Weighted clusters for the SU(4) Heisenberg model on the pendant-spin pyrochlore lattice, J = (1, 1)

SU(4) spins, each with four colours, sit on the infinite pyrochlore lattice with one extra site hanging from every site. Its 3D cell has eight sites (A1 to A4, B1 to B4), and A2(0,−1,0) is A2 shifted by (0,−1,0) cells. Each cell's 16 bonds form two symmetry classes:
class 1, J₁ = 1: A1–A2, A1–A2(0,−1,0), A1–A3, A1–A3(−1,0,0), A1–A4, A1–A4(0,0,1), A2–A3, A2–A3(−1,1,0), A2–A4, A2–A4(0,1,1), A3–A4, A3–A4(1,0,1) (making a connected net)
class 2, J₂ = 1: A1–B3, A2–B2, A3–B4, A4–B1 (to the pendant sites, making dimers)
H = Σ J Pᵢⱼ counts each bond once. Pᵢⱼ swaps two sites' colours. Bound the ground-state energy per site, e.

Bounds are rounded outwards (lower ones down, upper ones up), and a tiny safety margin can shift even round values. Gaps and percentages come from the printed numbers.

Let p₁, p₂ be the means of ⟨P⟩ over each class. Then e = 1.5 p₁ + 0.5 p₂. The contents of Young diagrams with at most four rows show p₂ ≥ −1 on a bond and 6p₁ + p₂ ≥ −3 on a seven-arm star (A1, A2, A3, A4, B3, A2(0,−1,0), A3(−1,0,0), A4(0,0,1)). Multiplying by 0.25 and 0.25 and summing gives e ≥ −1.0000.

Any state bounds e from above. These repeat a unit along the given cell vectors, perhaps with commuting or disjoint gates on top, so that interval arithmetic can evaluate them on the infinite lattice.
optimized unit | repeated by | e ≤
eight unentangled spins | (1,0,0) (0,1,0) (0,0,1) | 10⁻⁶
two 8-site clusters | (1,0,0) (0,1,2) (0,1,0) | −0.6121
one 8-site cluster joined by two 2-site gates | (1,0,0) (0,1,0) (0,0,1) | −0.6121

For Anderson's cluster bound, spread one cell's total couplings, 12 for p₁ and 4 for p₂, over the matching terms in a cluster, to make an operator W. Averaged over its symmetry copies, ⟨W⟩ = 8e in the ground state, so e ≥ λ/8 for its lowest eigenvalue λ. The weights can be tuned, and other terms added with weights that cancel over equivalent places, since neither changes that average. These are five of 26 clusters tried with tuned weights, each the best trade-off of bound and simplicity in its size range, except IV, picked as a weaker contrast:
I, a class-1 tetrahedron with one of its 16 neighbours: A1, A2, A3, A4, B2
II, A1 with six of its seven neighbours: A1, A2(0,−1,0), A3(−1,0,0), A4(0,0,1), A3, A4, B3
III, A1 with its seven neighbours: A1, B3, A2, A3, A4, A2(0,−1,0), A3(−1,0,0), A4(0,0,1)
IV, a class-1 tetrahedron with four of its 16 neighbours: A1, A2, A3, A4, B1, B2, B3, B4
V, A1 with its seven neighbours and one further site: A1, A2(0,−1,0), A3(−1,0,0), A4(0,0,1), A2, A3, A4, B3, B2(0,−1,0)

The table has certified lower bounds on e, with the number of free weights in brackets. The gap is from a row's best bound to the best trial state's energy, relative to 1.1121, that state's depth below the infinite-temperature energy 0.5.
cluster | sites | bonds by class | equal weights | tuned weights | added pair terms | added three-site terms | gap | seconds
I | 5 | 6+1 | −1.6124 | −1.5001 (1) | none free | −1.5001 (2) | 80% | 0.2
II | 7 | 9+1 | −1.4410 | −1.0734 (5) | −1.0634 (8) | −1.0451 (20) | 39% | 0.8
III | 8 | 12+1 | −1.3751 | −0.9558 (1) | none free | −0.9516 (2) | 31% | 0.6
IV | 8 | 6+4 | −1.4551 | none free | none free | none free | 76% | 0.2
V | 9 | 12+2 | −1.3731 | −0.9336 (8) | −0.8916 (16) | not run | 25% | 2
On V, tuned weights close 58% of the gap from −1.3731 and added pair terms 5.5%. The 7 sites of II beat the 8 of IV by 0.41.

Number the sites of V from 1 to 9. Each row's terms share its weight evenly.
for | terms | equal weight | mean in a ground state of that W | tuned weight
p₁ | 1–2 | 1 | 0.126 | 2.742
p₁ | 1–3, 1–4 | 2 | −0.093 | 3.311
p₁ | 1–5 | 1 | −0.643 | 1.64
p₁ | 1–6, 1–7 | 2 | −0.643 | 3.279
p₁ | 2–3, 2–4 | 2 | −0.985 | 0.48
p₁ | 3–4 | 1 | −1.000 | 0.154
p₁ | 5–6, 5–7 | 2 | −1.000 | 0.263
p₁ | 6–7 | 1 | −1.000 | 0.131
p₂ | 1–8 | 2 | −0.579 | 2.782
p₂ | 2–9 | 2 | −0.932 | 1.218
Equal weights let p₁ be −1.000 on 3–4 but 0.126 on the equivalent 1–2. Tuning gives these two terms the weights 0.15 and 2.7, and both means become −0.355 in a mixture of the tuned W's lowest states. For the Young diagrams [4,2,2,1], [3,2,2,2], [3,3,2,1], [4,3,1,1], [5,2,1,1], W's lowest levels are −7.4692, −7.4691, −7.4685, −7.4295, −7.3110, and no other sector goes below the least of them. With these rounded weights, interval Cholesky factorization proves W ≥ −7.4693, so e ≥ −0.9337. The table's −0.9336 comes from a separate certificate, with the weights tuned to seven decimals.

That optimum still tells apart operators that the lattice makes equivalent. Added terms equalize the set below, the best of up to four tried, using five of the eight further free weights.
added terms | mean beforehand | weight
P on 1–9 | 0.447 | 0.904
P on 2–8 | 0.221 | −0.189
P on 3–8, 4–8 | −0.305 | −0.38
P on 3–9, 4–9 | −0.220 | 0.33
P on 5–8 | −0.254 | −0.222
P on 6–8, 7–8 | −0.254 | −0.443
The ten earlier weights are now 1.972, 3.755, 1.898, 3.796, 0.297, 0.149, 0.089, 0.044, 3.777, 0.223. With this rounding, W ≥ −7.1343, so e ≥ −0.8918, a gain of 0.0419. The table's −0.8916 comes from a separate certificate, with all 16 free weights tuned to seven decimals.

The best lower bound is the table's entry for V with added pair terms, whose certificate isn't printed. So −0.8916 ≤ e ≤ −0.6121, which is 0.6121 to 0.8916 below the unentangled state's 0.
uncertified mean | optimum of cluster V | best trial state | difference × coefficient in e
p₁ | −0.3617 | −0.2391 | 0.1839
p₂ | −0.6978 | −0.5071 | 0.0954
The last column adds up to 0.2793, which differs from cluster V's gap of 0.2795 owing to rounding.

Retuning cluster III, without added terms, at other values of J₂ gives these bounds, beside its uncertified means:
J₂ | e ≥ | p₁ | p₂
0.25 | −0.7396 | −0.49 | −0.0003
0.5 | −0.7501 | −0.46 | −0.27
0.75 | −0.8438 | −0.35 | −0.85
1.25 | −1.0740 | −0.32 | −0.96
1.5 | −1.1949 | −0.31 | −0.97
2 | −1.4401 | −0.30 | −0.99
Used as a trial state at another J₂, the original ground state has energy e + (0.5 p₂)(J₂ − 1), which can't be below that row's bound. Since e ≤ −0.6121, J₂ = 0.25 gives p₂ ≤ (−0.7396 + 0.6121)/(−0.375) ≤ 0.340.